Four estimates tested against bounds for the transverse-field Ising model on a sawtooth ring of three triangles

The bonds ⟨ij⟩ are 1–2, 1–3, 1–5, 1–6, 2–3, 3–4, 3–5, 4–5, 5–6. With Pauli matrices, H = Σ J ZᵢZⱼ − Σ h Xᵢ. On which side of the lowest eigenvalue E₀ do the usual estimates from three moments of a state φ fall?
  (a) J = 2; h = 1; φ is built from a configuration of lowest energy
  (b) J = −1; h = 2; φ is spread over all configurations

Bounds are rounded outwards (lower ones down, upper ones up), while estimates and Ritz values are rounded to the nearest. Percentages come from the rounded numbers as printed.

(a) No off-diagonal element is positive, so by Perron–Frobenius some ground state is nonnegative and has every symmetry. Up to the site permutations (1 3 5)(2 4 6) and (1 3)(4 6), and flipping all spins, the amplitudes (with their weights) are ψ₁ on ↑↑↑↑↑↑ (2), ψ₂ on ↓↑↑↑↑↑ (6), ψ₃ on ↑↓↑↑↑↑ (6), ψ₄ on ↓↓↑↑↑↑ (12), ψ₅ on ↓↑↓↑↑↑ (6), ψ₆ on ↓↑↑↓↑↑ (6), ψ₇ on ↑↓↑↓↑↑ (6), ψ₈ on ↓↓↓↑↑↑ (6), ψ₉ on ↓↓↑↓↑↑ (12), ψ₁₀ on ↓↑↓↑↓↑ (2). The weight w counts the configurations that share an amplitude. H is symmetric for the squared norm Σ wψ², and ⟨H⟩ = Σ wψ(Hψ)/Σ wψ². On the amplitudes, H acts as
  (Hψ)₁ = 18ψ₁ − 3ψ₂ − 3ψ₃
  (Hψ)₂ = −ψ₁ + 2ψ₂ − 2ψ₄ − 2ψ₅ − ψ₆
  (Hψ)₃ = −ψ₁ + 10ψ₃ − 2ψ₄ − ψ₆ − 2ψ₇
  (Hψ)₄ = −ψ₂ − ψ₃ + 2ψ₄ − 2ψ₈ − 2ψ₉
  (Hψ)₅ = −2ψ₂ − 6ψ₅ − ψ₈ − 2ψ₉ − ψ₁₀
  (Hψ)₆ = −ψ₂ − ψ₃ − 6ψ₆ − 4ψ₉
  (Hψ)₇ = −2ψ₃ + 2ψ₇ − ψ₈ − 2ψ₉ − ψ₁₀
  (Hψ)₈ = −4ψ₄ − ψ₅ − ψ₇ + 2ψ₈
  (Hψ)₉ = −2ψ₄ − ψ₅ − 2ψ₆ − ψ₇ − 6ψ₉
  (Hψ)₁₀ = −3ψ₅ − 3ψ₇ − 6ψ₁₀

φ = (0, 0, 0, 0, 1, 0, 0, 0, 0, 0) has Hφ = (0, −2, 0, 0, −6, 0, 0, −1, −1, −3) and H²φ = (6, 8, 0, 6, 46, 6, 6, 4, 12, 36). Its means of H, H² and H³ are −36/6, 276/6, −2136/6, so its energy is η = −6, with variance σ² = 10 and third central moment κ = 40. In the span of φ and Hφ, the Ritz values are η + y ± √(y² + σ²) with y = κ/(2σ²), here −4 ± √(4 + 10) ≈ −7.742, −0.258, and φ's squared overlap with the lower state is p = [1 + y/√(y² + σ²)]/2 ≈ 0.767.

For any positive ψ, the lowest level is a weighted average of the entry-by-entry ratios Hψ/ψ, as the overlap of ψ with that nonnegative ground state shows. So the least ratio is a lower bound (Barta), while ⟨H⟩ is an upper bound. ψ = (2, 13, 5, 10, 40, 47, 12, 8, 42, 40) gives Hψ = (−18, −123, −43, −98, −398, −468, −118, −76, −418, −396), with ratios of about −9, −9.46, −8.6, −9.8, −9.95, −9.96, −9.83, −9.5, −9.95, −9.9. The least gives E₀ ≥ −468/47 ≥ −9.9575, and ⟨H⟩ = (−72 − 9594 − 1290 − 11760 − 95520 − 131976 − 8496 − 3648 − 210672 − 31680)/(8 + 1014 + 150 + 1200 + 9600 + 13254 + 864 + 384 + 21168 + 3200) ≤ −9.9269.

Hence −9.9575 ≤ E₀ ≤ −9.9269, a gap of 0.78% of the trial energy's depth below the best unsymmetrized configuration (at −6). Numerically (uncertified) E₀ ≈ −9.9281, so the lower bound has 96% of the slack.

Set against that enclosure, the estimates from φ (with the Ritz values and p unrounded) are
  Weinstein, η − σ: −9.162, above E₀
  Temple, η − σ²/(β − η) with the upper Ritz value for β: −7.742, above E₀
  Davidson, which multiplies the lower Ritz value's gain on η by 2 − p: −8.147, above E₀
  connected moments, η − σ⁴/κ: −8.500, above E₀
Temple's formula has returned the lower Ritz value, an upper bound: it needs a β that is at most the second level. Weinstein's interval η ± σ always holds some level, but here not the lowest.

(b) Now
  (Hψ)₁ = −9ψ₁ − 6ψ₂ − 6ψ₃
  (Hψ)₂ = −2ψ₁ − ψ₂ − 4ψ₄ − 4ψ₅ − 2ψ₆
  (Hψ)₃ = −2ψ₁ − 5ψ₃ − 4ψ₄ − 2ψ₆ − 4ψ₇
  (Hψ)₄ = −2ψ₂ − 2ψ₃ − ψ₄ − 4ψ₈ − 4ψ₉
  (Hψ)₅ = −4ψ₂ + 3ψ₅ − 2ψ₈ − 4ψ₉ − 2ψ₁₀
  (Hψ)₆ = −2ψ₂ − 2ψ₃ + 3ψ₆ − 8ψ₉
  (Hψ)₇ = −4ψ₃ − ψ₇ − 2ψ₈ − 4ψ₉ − 2ψ₁₀
  (Hψ)₈ = −8ψ₄ − 2ψ₅ − 2ψ₇ − ψ₈
  (Hψ)₉ = −4ψ₄ − 2ψ₅ − 4ψ₆ − 2ψ₇ + 3ψ₉
  (Hψ)₁₀ = −6ψ₅ − 6ψ₇ + 3ψ₁₀

φ = (1, 1, 1, 1, 1, 1, 1, 1, 1, 1) has Hφ = (−21, −13, −17, −13, −9, −9, −13, −13, −9, −9) and H²φ = (369, 161, 249, 161, 105, 105, 161, 161, 105, 105). Its means of H, H² and H³ are −768/64, 9792/64, −128256/64, so η = −12, with σ² = 9 and κ = 48. The Ritz values are −28/3 ± √(64/9 + 9) ≈ −13.347, −5.319, and p ≈ 0.832.

ψ = (44, 14, 22, 11, 7, 8, 12, 10, 7, 7) gives Hψ = (−612, −190, −306, −151, −97, −104, −162, −136, −93, −93), with ratios of about −13.91, −13.57, −13.91, −13.73, −13.86, −13, −13.5, −13.6, −13.29, −13.29. The least gives E₀ ≥ −153/11 ≥ −13.9091, and ⟨H⟩ = (−53856 − 15960 − 40392 − 19932 − 4074 − 4992 − 11664 − 8160 − 7812 − 1302)/(3872 + 1176 + 2904 + 1452 + 294 + 384 + 864 + 600 + 588 + 98) ≤ −13.7462.

Hence −13.9091 ≤ E₀ ≤ −13.7462, a gap of 3.4% of the trial energy's depth below the best unsymmetrized configuration (at −9). Numerically E₀ ≈ −13.7531, so the lower bound has 96% of the slack.

Set against that enclosure, the estimates from φ (with the Ritz values and p unrounded) are
  Weinstein: −15.000, below E₀
  Temple: −13.347, above E₀
  Davidson: −13.573, above E₀
  connected moments: −13.688, above E₀